Sum-rule bounds on the π polarizability of triplet cyclooctatetraene

Cyclooctatetraene, C₈H₈, is the planar ring CH–CH–CH–CH–CH–CH–CH–CH, numbered 1 to 8 in that order. The ring atoms lie on a circle in the yz plane, with z pointing from its centre to C1 and numbers increasing from +z towards +y, and outside bonds are radial. Its bonds, and their symmetric copies, are C1–C2 = 1.41 and C–H = 1.09 Å. Ĥ is the Coulomb Hamiltonian of 8 π electrons (48 more are frozen) in 8 orbitals: π₁² π₂² π₃² π₄¹ π₅¹ of Hartree–Fock (ROHF) in cc-pVDZ, and the 3 virtual π combinations closest to the STO-3G space. Its rounded integrals define a finite-basis problem, not the continuum one. Energies are in Eh, with totals counted from E(ROHF) = −307.506 Eh. The spin-averaged Fock levels are π₁ −0.481, π₂ −0.394, π₃ −0.394, π₄ −0.114, π₅ −0.114, π₆ 0.315, π₇ 0.315 and π₈ 0.463. Percentages are uncertified weights of vectors in excitations i → a of the ROHF determinant (only the largest are listed).

ψ is the lowest of 600 ³B₃g states (in D₂h). An excited state n, at ω above it, has strength s = |⟨n|Z|ψ⟩|², where Z sums the electrons' coordinates. Bound α_zz = 2Σs/ω in atomic units, from the sums m_k = Σsωᵏ, which are expectation values in ψ, and a sharp floor under ω. Bounds are rounded outwards. Widths are taken from the printed bounds; other table entries, intermediate steps and diagnostics use unrounded values.

Z takes ψ into 592 excited ³B₂u states, as 22% π₃ → π₅, 22% π₂ → π₄ and 20% π₅ → π₇. The lowest (34% π₂ → π₄) has ω ≥ Δ = 0.116. Both ψ and Δ come from an untimed diagonalization, and are then verified. The sums are m₀ = 6.79777, m₁ = 2.29653, m₂ = 0.830222 and m₃ = 0.323566. Putting every ω at Δ gives Unsöld's α_zz ≤ 2m₀/Δ = 13.596/0.116 ≈ 118. The mean is a₁ = m₁/m₀ = 0.33784, so by convexity α_zz ≥ 13.596/0.33784 ≈ 40.2. With the variance b₁² = m₂/m₀ − a₁² ≈ 0.00800, the worst case is a 2×2 matrix with elements a₁, b₁ and a* that has one level at Δ. That needs a* = 0.116 + 0.00800/(0.33784 − 0.116) ≈ 0.1521, so α_zz ≤ 13.596/(0.33784 − 0.00800/0.1521) ≈ 47.7. From m₃ the true element is a₂ ≈ 0.4546, and 13.596/(0.33784 − 0.00800/0.4546) ≈ 42.4 is a lower bound again. In general the sums through m_2k fix k Lanczos steps, and α_zz = 2m₀/(a₁ − b₁²/(a₂ − b₂²/…)). As the derivatives of 1/ω alternate in sign, this is too low when cut off after a_k (Gauss), and too high when closed by the a* that puts a pole at Δ (Radau):
k | a_k | b_k | a* | α_zz ≥ | ≤ | width/middle
1 | 0.3378 | 0.08944 | 0.1521 | 40.2 | 47.7 | 17%
2 | 0.4546 | 0.3129 | 0.4396 | 42.4 | 44.9 | 5.7%
3 | 0.6963 | 0.3736 | 0.6597 | 43.52 | 44.41 | 2.0%
4 | 1.059 | 0.3829 | 0.4833 | 43.94 | 44.23 | 0.66%
5 | 1.301 | 0.5798 | 0.5269 | 44.015 | 44.115 | 0.23%
6 | 1.499 | 0.5939 | 0.4789 | 44.034 | 44.064 | 0.068%
7 | 1.770 | 0.6608 | 0.4542 | 44.0379 | 44.0448 | 0.016%

The 7 steps take 2 ms. At k = 2, Gauss puts the rounded strengths 5.257 at 0.289 and 1.541 at 0.503, and Radau 0.527 at 0.116, 6.121 at 0.346 and 0.150 at 0.770. The uncertified spectrum's main lines are 0.662 at 0.144 (32% π₃ → π₅), 5.46 at 0.342 (26% π₄ → π₆) and 0.264 at 0.479 (31% π₁ → π₇). Radau's pole at Δ gives 20% of its bound, but that level is dark. The upper side has 33% of the unrounded slack. The oscillator strengths sum to 2m₁ = 4.59, against 8 active electrons.

At a frequency ν < 0.116, 2/ω becomes 1/(ω − ν) + 1/(ω + ν). At k = 7, the ν² coefficient of α_zz lies in [730.0, 735.7], and α_zz(ν) in:
ν | k = 1 | k = 2 | k = 7
0.035 | [40.6, 49.6] | [43.0, 46.1] | [44.969, 44.986]
0.07 | [42.0, 58.2] | [44.8, 51.6] | [48.33, 48.45]
0.1 | [44.1, 97.5] | [47.6, 74.4] | [55.6, 57.1]